Delsarte–Yudin bounds for 96 axes on ℝP⁷ with the exponential repulsion exp(−5r)

N = 96 undirected axes in ℝ⁸ act as classical particles. Two at an angle θ have the distance r = sin θ. The energy E sums exp(−5r) over all 4560 pairs, and E₀ is its minimum.

Bounds are rounded outwards (lower ones down, upper ones up). Gaps come from the printed bounds.

Write exp(−5r) as f(t), with t = cos²θ. The zonal polynomials of ℝP⁷ are P₁ = (8t − 1)/7, P₂ = (40t² − 20t + 1)/21, P₃ = (896t³ − 840t² + 180t − 5)/231, P₄ = (3840t⁴ − 5376t³ + 2240t² − 280t + 5)/429, … By the addition theorem, each structure factor S_k = 1 + (1/48) Σ_pairs P_k(t) is a sum of squares. For h = Σ c_k P_k,
E = 4608 c₀ − 48 h(1) + Σ_pairs (f − h) + 48 Σ_(k≥1) c_k S_k,
so E₀ ≥ 4608 c₀ − 48 h(1) if h ≤ f and c₁, c₂, … ≥ 0.

Where should h touch f? The uniform moments are ⟨t^j⟩ = 1/8, 3/80, 1/64, … If S₁ to S_m vanished, a particle's 95 partners would have Σ t^j = 96⟨t^j⟩ − 1 = 11, 13/5, 1/2, … up to j = m. Rule m, the Gauss or Radau quadrature for these sums, puts w partners at each root t of a polynomial. As f's derivatives are nonnegative, its Hermite interpolant there is an h ≤ f. Each has c_k ≥ 0, and proves E₀ ≥ 48 Σ w f. The last column is the rule's own 1 + Σ w P_(m+1)(t), which no real configuration can make negative. All entries are calculated from the unrounded t and w.
m | polynomial | t (w) | f(t) | lower bound | S_(m+1)
1 | 95t − 11 | 0.116 (95) | 0.009081 | 41.40 | −2.5
2 | t(55t − 13) | 0 (48.46), 0.236 (46.54) | 0.006738, 0.01266 | 43.953 | 0.44
At m = 3, 100t² − 15t − 1 has a root outside (0, 1). Rule 2 has S₄ = 2.1, S₅ = 0.18, S₆ = 1.3, S₇ = 0.99, S₈ = 0.95, and nothing negative up to k = 14, so by duality those degrees add nothing.

For an explicit h of degree 2, round the nodes to 0, 0.25, 0.25 (doubled where h is tangent). Calculated unrounded and shown to 6 decimals, f's divided differences are
order 0: 0.006738, 0.013166, 0.013166
order 1: 0.025712, 0.038007
order 2: 0.04918
h = 0.006738 + 0.025712t + 0.04918t(t − 0.25)
= 0.006738 + 0.013417t + 0.04918t²
= 0.010259 + 0.033256 P₁ + 0.025819 P₂.
Here f − h = t(t − 0.25)² f⁽³⁾(ξ)/6 ≥ 0, h(1) = 0.069334 and E₀ ≥ 43.94.

The best of 1000 numerical descents has, numerically, 16 kinds of site, with t from 0 to 0.404. Its verified energy gives 43.953 ≤ E₀ ≤ 44.069. Random positions average 49.665, so the correlation energy (the amount that the upper bound saves) is 5.596. Relative to the correlation energy, the gap is 48% at degree 1 and 2.1% at 2.

Of the remaining gap of 0.116, Σ (f − h) supplies 60.1% (all shares are uncertified, and from unrounded values). Here the trial's pairs are assigned to the relaxed optimum's nearest shell in t:
r | partners, relaxed | partners, trial | share of gap
0.874 | 46.5 | 46.29 | 45.1%
1.000 | 48.5 | 48.71 | 15.0%
The S_k supply 39.9%. Forbidding P_k at degree 2 adds the last column to the relative gap. A 0 means zero within the solvers' tolerance.
k | c_k | relaxed S_k | trial S_k | share of gap | loss
1 | 0.0328 | 0 | 0.0038 | 5.2% | 236%
2 | 0.0248 | 0 | 0.033 | 34.7% | 46%

No slack term can exceed the gap, so a ground state has every r ≥ 0.35 (by interval bounds on the last f − h; the trial's least is 0.772) and S₁ ≤ 0.116/(48c₁) ≤ 0.074.